Bounds on the charge gap of 1,5-naphthyridine in the Hubbard model

The molecule is C₈H₆N₂, with the SMILES c1cnc2cccnc2c1. Its 10 heavy atoms, numbered in that order, have one π orbital each, and the 11 bonds are 1–2–…–10, 1–10 and 4–9. The Hamiltonian is H = −t Σ hᵢⱼ + Σ εᵢnᵢ + U Σ nᵢ↑nᵢ↓, where hᵢⱼ = Σσ (c†ᵢσ cⱼσ + h.c.) hops along a bond. Here t = 1 and U = 6, so energies are in units of t. The site energy εᵢ is −0.5 on nitrogens 3 and 8, and 0 elsewhere.

E(N) is the lowest energy of this finite lattice model with N π electrons and any spin. We bound Δ = E(11) + E(9) − 2E(10), the model's ionization energy less its electron affinity.

Bounds are rounded outwards (lower ones down, upper ones up). Differences and percentages come from the printed numbers.

The Hückel levels are −2.4105, −1.7458, −1.4300, −1, −0.8072, 0.4499, 1, 1.1406, 1.5771 and 2.2259, so 10 free electrons close a shell below a gap of 1.2571. Atom by atom, the frontier orbitals are (0.28, −0.21, −0.44, 0.07, 0.43, 0.28, −0.21, −0.44, 0.07, 0.43) at −0.8072 and (0.25, 0.31, −0.39, 0.06, 0.43, −0.25, −0.31, 0.39, −0.06, −0.43) at 0.4499.

energy | N = 9 | N = 10 | N = 11 | second difference
free electrons | −13.9798 | −14.7870 | −14.3371 | 1.2571
least interaction energy | 0 | 0 | 6 | 6
best determinant found (upper bounds) | −5.389 | −4.552 | 0.341 | 4.056
Lanczos vector (upper bounds) | −6.942 | −5.627 | −1.168 | 3.144

The Lanczos vectors have spins 1/2, 0 and 1/2. To prove Δ > 0, lower bounds on E(9) and E(11) must add up to more than 2×(−5.627) = −11.254. For each N we minimize ⟨H⟩ over moments for which ⟨A†B⟩ is a positive semidefinite matrix and ⟨A†(Σnᵢ − N)⟩ = 0, averaging over the symmetry (1↔6, 2↔7, 3↔8, 4↔9, 5↔10), and verify the dual solution in interval arithmetic. For N = 9 and 11 every multiplet has a member with total Sᶻ = ½, so that is fixed too. Rung 0 draws A and B from 1, cᵢσ, nᵢ, nᵢ↑nᵢ↓, cᵢ↑cᵢ↓ and the spins Sᵢ, and each later rung adds a family, all together with adjoints, spin-rotated images and i ↔ j.

rung | added | most moments | seconds | E(9) ≥ | E(10) ≥ | E(11) ≥ | Δ ≥ | Δ ≤
0 | – | 325 | 0.6 | −13.980 | −14.684 | −8.332 | −11.058 | 21.258
1 | nᵢ↓cᵢ↑ on the 10 atoms | 465 | 0.7 | −8.492 | −6.742 | −2.671 | 0.091 | 5.374
2 | Sᶻᵢcⱼ↑ + S⁻ᵢcⱼ↓ on the 11 bonds | 1054 | 3.8 | −7.797 | −6.186 | −1.994 | 1.463 | 4.262
3 | Sᶻᵢcₖ↑ + S⁻ᵢcₖ↓ on the 14 pairs i, k two bonds apart | 2422 | 28 | −7.646 | −5.950 | −1.845 | 1.763 | 3.790
4 | nᵢcⱼ↑ on the 11 bonds | 3759 | 93 | −7.539 | −5.941 | −1.740 | 1.975 | 3.772
5 | c†ᵢσ cⱼσ′ and cᵢσ cⱼσ′ on the 11 bonds | 4462 | 134 | −7.536 | −5.938 | −1.737 | 1.981 | 3.766

Rung 1 is the first to prove Δ > 0. By the last, 10 electrons are favoured over both 9 and 11 for every chemical potential between −5.627 + 7.536 = 1.909 and −1.737 + 5.627 = 3.890. From rung 2 on, the interaction provably widens the free gap of 1.2571. Rung 3 shows that the determinants' 4.056 is too high. The last brackets on the three energies are 0.594, 0.311 and 0.569 wide, which makes that on Δ 1.785 wide, or 57% of the trial states' |Δ|.

Rung 3 gives these bounds when it is told less about the sector.

rung 3 with | E(9) ≥ | E(10) ≥ | E(11) ≥ | Δ ≥ | Δ ≤
no condition on Sᶻ | −7.711 | −5.950 | −1.910 | 1.633 | 3.790
only ⟨Σnᵢ⟩ = N | −7.711 | −5.950 | −1.910 | 1.633 | 3.790

These are some of the last rung's uncertified moments, with the symmetry-averaged trial states' in brackets.

moment | N = 9 | N = 10 | N = 11
⟨n₁⟩ | 0.906 (0.903) | 0.998 (0.998) | 1.073 (1.066)
⟨n₂⟩ | 0.907 (0.915) | 0.991 (0.991) | 1.074 (1.074)
⟨n₃⟩ | 0.941 (0.937) | 1.020 (1.020) | 1.148 (1.168)
⟨n₄⟩ | 0.856 (0.872) | 0.992 (0.993) | 1.120 (1.100)
⟨n₅⟩ | 0.890 (0.872) | 0.998 (0.998) | 1.086 (1.091)
Σ⟨nᵢ↑nᵢ↓⟩ | 0.488 (0.524) | 0.673 (0.667) | 1.491 (1.532)

For other values of U rung 3 gives:

U | E(9) | E(10) | E(11) | Δ ≥ | trial Δ | Δ ≤
1 | [−12.191, −12.126] | [−12.458, −12.425] | [−11.500, −11.449] | 1.159 | 1.275 | 1.341
2 | [−10.779, −10.571] | [−10.515, −10.402] | [−9.040, −8.864] | 0.985 | 1.369 | 1.595
4 | [−8.835, −8.309] | [−7.690, −7.406] | [−5.048, −4.559] | 0.929 | 1.944 | 2.512
8 | [−6.870, −6.108] | [−4.864, −4.580] | [0.937, 1.680] | 3.227 | 4.732 | 5.300
16 | [−5.431, −4.698] | [−2.992, −2.853] | [10.380, 11.106] | 10.655 | 12.114 | 12.392